Whole electrons as constraints: AsH₂⁻ as the As–H1 bond stretches, (8e, 6o)

The model geometry is C2v, with these bond lengths in Å: each As–H 1.55. Angle: H1–As–H2 90°. From there As–H1 is set to r = 1.55, 3.1, 3.9 and 5 Å, the pieces moving rigidly. At each point H is the Coulomb Hamiltonian of 8 electrons in the 6 active orbitals of a ¹A′ CASSCF/cc-pVDZ solution, with 14 inner orbitals (10 a′, 4 a″) kept full. This finite model is defined by its integrals in double precision, and its lower bounds say nothing about the continuum.

The active orbitals are rotated to diagonalize their Löwdin population on one side of the bond, A (As and H2), assigned to A if that exceeds ½, and made natural within each side. At 5 Å, A has orbitals 1, 2, 3, 4 and 5 of these (Cs labels):
1 (a″): As 4pπ
2 (a′): As 4s
3 (a′): σ(As–H2); H2 1s 50%, As 4p 49%
4 (a′): As 4p
5 (a′): σ*(As–H2); As 4p 48%, H2 1s 43%
6 (a′): H1 1s

E(r) is H's lowest singlet eigenvalue, in millihartree (mEh) from −2235.332 hartree, and the stretching energy is E(5 Å) − E(1.55 Å). Do the density-matrix lower bounds share out fractions of an electron, and what does it buy to forbid that?

Energy bounds are rounded outwards (lower ones down, upper ones up). The gaps and percentages that follow come from the printed numbers, and are rounded up where marked ≤.

⟨H⟩ is linear in the one- and two-electron density matrices (the moments), so its minimum under conditions that every state obeys is a lower bound, here certified in interval arithmetic. The minimizing moments are called the optimum. With annihilators a, occupations n = a†a and their total N, ⟨B†B⟩ ≥ 0 for any linear combination B of monomials aa (D), a†a† (Q) or a†a (G). For aaa (T1) or a†aa (T2), the three-electron terms cancel in ⟨B†B + BB†⟩ ≥ 0. The moments are spin-invariant, and obey the sum rules ⟨X(N − 8)⟩ = ⟨XS_z⟩ = 0 for X = 1 or a†a.

A count K, meaning a sum of occupations with integer coefficients, has integer eigenvalues, so ⟨(K − j)(K − j − 1)⟩ ≥ 0 for every whole j. This cut is linear in the moments. It says that if ⟨K⟩ has the fractional part f, then K's variance is at least f(1 − f), where G only asks for 0.

Full CI gives a numerically exact trial state Ψ, and a stretching energy of 108.372 mEh. Each lower bound below is followed by its gap to the trial energy, as a share of that. N_A counts the active electrons on A, and is listed by its mean and variance (rounded and uncertified).
r | E ≤ | N_A in Ψ | E ≥ by DQG | its N_A | E ≥ by DQG+T1+T2 | its N_A
1.55 Å | 0.153 | 6.907, 0.388 | −0.833 (0.91%) | 6.906, 0.386 | 0.149 (0.0037%) | 6.907, 0.388
3.1 Å | 88.735 | 6.834, 0.155 | 86.739 (1.8%) | 6.832, 0.157 | 88.724 (0.010%) | 6.834, 0.155
3.9 Å | 104.415 | 6.951, 0.049 | 102.634 (1.6%) | 6.947, 0.052 | 104.407 (0.0074%) | 6.951, 0.049
5 Å | 108.525 | 6.997, 0.003 | 107.175 (1.2%) | 6.995, 0.005 | 108.523 (≤ 0.0019%) | 6.997, 0.003
At 5 Å neither optimum clearly breaks the cut for N_A, but other counts can still be too sharp.

At 5 Å, Ψ has the leading weights |222101⟩ 0.980, |220121⟩ 0.014, |222002⟩ 0.0030, |212111⟩ 0.0012 (digits are occupations), and the mean occupations 2.00, 2.00, 1.97, 1.00, 0.03, 1.00. The DQG optimum has 2.00, 2.00, 1.97, 1.00, 0.03, 1.00. A search over coefficients 0 and ±1 now adds, at first one at a time, cuts that are violated by over 0.001 (n with no arrow counts both spins). Each line describes the optimum under the cuts above it, only the first few are shown, and a sum marked ≈ was taken before rounding. From DQG, each line's cut is the best of up to six tried.

From DQG, where E ≥ 107.175:
K = n₂↑ + n₃↑ + n₄↑ + n₅↓ + n₆↑ − n₂↓ − n₃↓ − n₄↓ − n₅↑ has the mean 0.5024 and the variance 0.2439, below 0.5024×0.4976 = 0.2500 (in Ψ, 0.5016 and 0.2552). Imposing ⟨K(K − 1)⟩ ≥ 0 gives E ≥ 107.187, with 0.9% of the gap closed.
K = n₁↑ + n₄ + n₆ has the mean 3.0049 and the variance 0.0030, below 0.0049×0.9951 = 0.0049 (in Ψ, 2.9998 and 0.0004). Imposing ⟨(K − 3)(K − 4)⟩ ≥ 0 gives E ≥ 107.239, with 4.7% of the gap closed so far.
K = n₃↑ + n₆↑ − n₃↓ has the mean 0.5024 and the variance 0.2486, below 0.5024×0.4976 = 0.2500 (in Ψ, 0.5016 and 0.2503). Imposing ⟨K(K − 1)⟩ ≥ 0 gives E ≥ 107.263, with 6.5% of the gap closed so far.
K = n₅↑ + n₆↑ − n₅↓ has the mean 0.5025 and the variance 0.2490, below 0.5025×0.4975 = 0.2500 (in Ψ, 0.5016 and 0.2507). Imposing ⟨K(K − 1)⟩ ≥ 0 gives E ≥ 107.309, with 9.9% of the gap closed so far.

At 3.1 Å, the orbitals are 1 [As 4pπ, a″], 2 [As 4s, a′], 3 [σ(As–H2), a′], 4 [As 4p, a′], 5 [σ*(As–H2), a′] and 6 [H1 1s, a′], with the first 5 on A. Ψ has the leading weights |222101⟩ 0.803, |222002⟩ 0.169, |220121⟩ 0.012, |222200⟩ 0.0083, and the mean occupations 2.00, 1.99, 1.97, 0.84, 0.03, 1.17. The DQG optimum has 2.00, 1.99, 1.97, 0.84, 0.03, 1.17.

From DQG, where E ≥ 86.739:
K = n₁↑ + n₂↓ + n₄↓ + n₆ has the mean 3.5832 and the variance 0.2419, below 0.5832×0.4168 = 0.2431 (in Ψ, 3.5821 and 0.2444). Imposing ⟨(K − 3)(K − 4)⟩ ≥ 0 gives E ≥ 86.796, with 2.9% of the gap closed.
K = n₁↓ + n₂↓ + n₃↑ + n₅↑ has the mean 2.9951 and the variance 0.0036, below 0.9951×0.0049 = 0.0049 (in Ψ, 2.9977 and 0.0030). Imposing ⟨(K − 2)(K − 3)⟩ ≥ 0 gives E ≥ 86.883, with 7.2% of the gap closed so far.

The lower bounds after up to 7 such cuts each, with the share of each gap that the cut for N_A alone closes, and that all of them close (– if the search found none violated by over 0.001 at the start, or there was no gap):
r | DQG and cuts | N_A alone | all cuts | DQG+T1+T2 and cuts | N_A alone | all cuts
1.55 Å | −0.833 (0.91%) | – | – | 0.149 (0.0037%) | – | –
3.1 Å | 86.883 (1.7%) | – | 7.2% | 88.724 (0.010%) | – | –
3.9 Å | 102.740 (1.5%) | – | 6.0% | 104.407 (0.0074%) | – | –
5 Å | 107.309 (1.1%) | – | 9.9% | 108.523 (≤ 0.0019%) | – | –

At 5 Å, DQG with cuts (5.1 s, the whole search included) is still looser than DQG+T1+T2 without (1.7 s). In this orbital space the stretching energy is at least 107.175 − 0.153 = 107.022 mEh by DQG, and at least 108.523 − 0.153 = 108.37 by DQG+T1+T2.